An entropy bound for a polygonal well

(a) A particle in the plane has H = −∇² + N² (ħ²/2m = 1), where N = max[y − 2x, −2y, 2x − 2y, 2x + y]. Enclose its lowest energy E₀.
(b) As in (a), with N = max[4x + y, y − 2x, −2y, 2x − 2y].

Bounds are rounded outwards (lower ones down, upper ones up). Percentage gaps come from the rounded numbers as printed.

(a) Cut the polygon N ≤ 1 into triangles from the origin. The polygon's sides are
  y − 2x = 1 from (0, 1) to (−3/4, −1/2): area 3/8, |∇N|² = 5
  −2y = 1 from (−3/4, −1/2) to (0, −1/2): area 3/16, |∇N|² = 4
  2x − 2y = 1 from (0, −1/2) to (1/2, 0): area 1/8, |∇N|² = 8
  2x + y = 1 from (1/2, 0) to (0, 1): area 1/4, |∇N|² = 5
So its area is A = 3/8 + 3/16 + 1/8 + 1/4 = 15/16, and |∇N|² has the mean μ = (15/8 + 3/4 + 1 + 5/4)/(15/16) = 26/5.

The logarithmic Sobolev inequality and Gibbs's principle give βE₀ ≥ 2 + ln(πβ/Z) for every β > 0, where Z = ∫exp(−βN²) = A/β. The best β makes the right side 2. The logarithmic Sobolev bound is E₀ ≥ 2√(π/A) = 2√(16π/15) = 8√15·√π/15 > 3.66.

The state exp(−aN²/2) has the energy μa + 1/a. The best width of the trial state gives E₀ ≤ 2√μ = 2√(26/5) = 2√130/5 < 4.57.

So 3.66 ≤ E₀ ≤ 4.57, a gap of 20% of the upper bound. A grid gives about 3.89 (uncertified).

(b) The polygon's sides are
  4x + y = 1 from (3/10, −1/5) to (0, 1): area 3/20, |∇N|² = 17
  y − 2x = 1 from (0, 1) to (−3/4, −1/2): area 3/8, |∇N|² = 5
  −2y = 1 from (−3/4, −1/2) to (0, −1/2): area 3/16, |∇N|² = 4
  2x − 2y = 1 from (0, −1/2) to (3/10, −1/5): area 3/40, |∇N|² = 8
So its area is A = 3/20 + 3/8 + 3/16 + 3/40 = 63/80, and |∇N|² has the mean μ = (51/20 + 15/8 + 3/4 + 3/5)/(63/80) = 22/3.

The logarithmic Sobolev bound is E₀ ≥ 2√(π/A) = 2√(80π/63) = 8√35·√π/21 > 3.99.

The best width of the trial state gives E₀ ≤ 2√μ = 2√(22/3) = 2√66/3 < 5.42.

So 3.99 ≤ E₀ ≤ 5.42, a gap of 26% of the upper bound. A grid gives about 4.35 (uncertified).